The saturation field of a spin-½ Heisenberg strip with two sites, two hexagons and one octagon per cell

Each cell n ∈ ℤ has spins aₙ and bₙ of length ½ (ħ = 1), and

H = H₀ − h Sᶻ_total, with H₀ = Σₙ [−aₙ·bₙ + 0.5 aₙ·bₙ₊₁ − bₙ·aₙ₊₂].

Bracket h_sat, the least h at which the polarized state is a ground state.

Upper bounds are rounded up.

The polarized state has ⟨H₀⟩ = −2 × 1/4 + 0.5 × 1/4 = −0.375 per cell. A magnon (one spin lowered by a step) of momentum k costs an eigenvalue of h + T, where the Hermitian matrix T has

T_aa = 0.75, T_bb = 0.75, T_ab = −0.5 + 0.25 e^(ik) − 0.5 e^(−2ik).

With u = cos k, det(h + T) = h² + 1.5h + u³ − u² − 0.5u + 0.5. This is h(h + 1.5) at k = 0 and (h + 2)(h − 0.5) at k = π. Over all k, the largest root in h occurs at k = π. Below it a magnon lowers the energy, so h_sat ≥ h₁ = 0.5, where det(h + T) = (u + 1)(u² − 2u + 1.5).

For each spin let ν = ½ − Sᶻ and β = S⁺. Then, summing the quadratic form over sites, H = const + β†(h + T)β + V, with

V = Σₙ [−ν(aₙ)ν(bₙ) + 0.5 ν(aₙ)ν(bₙ₊₁) − ν(bₙ)ν(aₙ₊₂)].

At h = 0.5, with |A|² = A†A, β†(h + T)β = Σₙ [(1/2) |a⁺ₙ − b⁺ₙ|² + (1/4) |a⁺ₙ + b⁺ₙ₊₁|² + (1/2) |b⁺ₙ − a⁺ₙ₊₂|²]. Magnons attract through ν(aₙ)ν(bₙ) and ν(bₙ)ν(aₙ₊₂), so h₁ might not suffice.

From above, H is the sum of the translates of

K = −(1/2) (a₁·b₁ + a₂·b₂) + (1/2) a₁·b₂ − b₁·a₃ − h[(1/3) (aᶻ₁ + aᶻ₂ + aᶻ₃) + (1/2) (bᶻ₁ + bᶻ₂)],

whose polarized state lies below all its states with 1, 2, 3 and 4 magnons beyond h ≈ 0.841, 0.495, 0.331 and 0.216 respectively (no larger number needs more than the highest of these), so h_sat ≤ 0.841. Adding to K the best terms that cancel between translates gives 0.50001.

So 0.5 ≤ h_sat ≤ 0.50001, which is within 0.00001 of h₁. The upper bound comes from K with the best terms added, by a separate certificate that is not printed.

With coupling g on aₙ·bₙ + bₙ·aₙ₊₂, the cluster a₁…a₄ confirms each h₁ as h_sat to 0.00001:

g | h₁ | reached at
each of −0.25, −0.5, −1.5, −2 and −3 | 0.5 | k = π